The transverse-field Ising model on a ring of 15 with second-neighbour bonds, at Γ = 2

With Pauli matrices on 15 sites, H = C − Γ Σ Xᵢ and C = Σ J ZᵢZⱼ over 30 bonds:
J = 2 on 1–2, 1–15, 2–3, 3–4, 4–5, 5–6, 6–7, 7–8, 8–9, 9–10, 10–11, 11–12, 12–13, 13–14, 14–15
J = 1 on 1–3, 1–14, 2–4, 2–15, 3–5, 4–6, 5–7, 6–8, 7–9, 8–10, 9–11, 10–12, 11–13, 12–14, 13–15
Bound the lowest energy E₀.

Bounds are rounded outwards (lower ones down, upper ones up), and the values g(b) are rounded down before they are summed. Errors come from the printed bounds.

C is least, −15, in 1366 configurations, such as {1,4,7,10,13} down, which frustrates 2–3, 2–15, 3–5, 5–6, 6–8, 8–9, 9–11, 11–12, 12–14, 14–15. So −15 − 15×2 = −45 ≤ E₀ ≤ −30, the energy with every X = 1. Give each site half of its bonds' energy, of size at most ½Σ|J|. Xᵢ anticommutes with that, so E₀ ≥ −15×√(2² + 3²) ≥ −54.084. That ignores frustration. Sharing out only 0.25C, and bounding the rest by C's minimum, E₀ ≥ −0.75×15 − 15×√(2² + 0.75²) ≥ −43.291.

No off-diagonal element is positive, so E₀ ≥ min Hψ/ψ over configurations, for any ψ > 0 (Barta). Take ψ = r^(C/2) with r = 0.843. If flipping site i raises C by 2bᵢ, then Hψ/ψ = Σ g(bᵢ) with g(b) = −b/2 − 2×0.843ᵇ, which is at least −3.718 at b = 6, −3.011 at 4, −2.422 at 2, −2 at 0, −1.815 at −2, −1.961 at −4, −2.573 at −6. The worst configuration at each value of C:
C | configurations | down spins of the worst | Hψ/ψ
−15 | 1366 | {1,4,7,10,13} | 5g(6) + 10g(0) ≥ −38.59
−11 | 3480 | {1,3,6,9,12} | 3g(6) + 2g(4) + g(2) + 6g(0) + 3g(−2) ≥ −37.043
−7 | 5340 | {1,4,5,8,11} | 3g(6) + 4g(2) + 4g(0) + 2g(−2) + 2g(−4) ≥ −36.394
−3 | 6070 | {1,4,7,10} | 4g(6) + 6g(0) + 2g(−2) + 2g(−4) + g(−6) ≥ −36.997
1 | 5280 | {1,3,6,9} | 2g(6) + 2g(4) + g(2) + 4g(0) + 2g(−2) + 2g(−4) + 2g(−6) ≥ −36.578
5 | 4830 | {1,4,5,8} | 2g(6) + 4g(2) + 2g(0) + 2g(−2) + 2g(−4) + 3g(−6) ≥ −36.395
9 | 2830 | {1,4,7} | 3g(6) + 4g(0) + 2g(−2) + 2g(−4) + 4g(−6) ≥ −36.998
13 | 1500 | {1,3,6} | g(6) + 2g(4) + g(2) + 2g(0) + 2g(−2) + 2g(−4) + 5g(−6) ≥ −36.579
17 | 1380 | {1,3,5} | 2g(4) + 3g(2) + 2g(−2) + 2g(−4) + 6g(−6) ≥ −36.278
21 | 450 | {1,4} | 2g(6) + 2g(0) + 2g(−2) + 2g(−4) + 7g(−6) ≥ −36.999
25 | 30 | {1,3} | 2g(4) + g(2) + 2g(−2) + 2g(−4) + 8g(−6) ≥ −36.58
29 | 180 | {1,2} | 2g(2) + 2g(0) + 2g(−4) + 9g(−6) ≥ −35.923
33 | 30 | {1} | g(6) + 2g(−2) + 2g(−4) + 10g(−6) ≥ −37
45 | 2 | {} | 15g(−6) ≥ −38.595
So Barta's bound is E₀ ≥ −38.595.

The eigenvector certifies −35.94344 ≤ E₀ ≤ −35.94343. It has mean X ≈ 0.87, and weight ≈ 0.33 on the 1366 minima of C. Optimized Barta and Rayleigh bounds, with sizes counted after symmetry, and errors from that upper end relative to the 5.94343 that it gains below −30:
  log ψ ∝ C (1 parameter): −38.589 (45%) and −35.841 (1.7%)
  a weight per bond (2 parameters): −38.589 (45%) and −35.847 (1.6%)
  + ZᵢZⱼ at distance 2 (4 parameters): −36.582 (11%) and −35.9347 (0.15%)
  + all ZᵢZⱼ (7 parameters): −36.511 (9.5%) and −35.9377 (0.096%)
  + any function of each bᵢ (10 parameters, 0.1 s): −36.063 (2.0%) and −35.9431 (<0.01%)
Minimizing ⟨H⟩ subject only to ⟨O†O⟩ ≥ 0 needs no enumeration. It gives −36.513 (9.6%; 22 moments) with O spanned by 1 and single Paulis, −36.513 (9.6%; 53 moments) with bond ZZ too and −35.960 (0.28%; 385 moments, 2 s) with all bond strings.

The two simple lower bounds at other fields, each retuned, with wC shared out among the sites and the rest bounded by C's minimum:
Γ | w | anticommutation ≥ | r | Barta ≥ | E₀ ≤
0.25 | 0.05 | −18.63 | 0.63 | −17.58 | −16.75
1 | 0.1 | −29.17 | 0.772 | −26.06 | −23.74
3 | 0.35 | −57.43 | 0.88 | −51.97 | −49.50
10 | 1 | −156.61 | 0.9549 | −152.91 | −151.67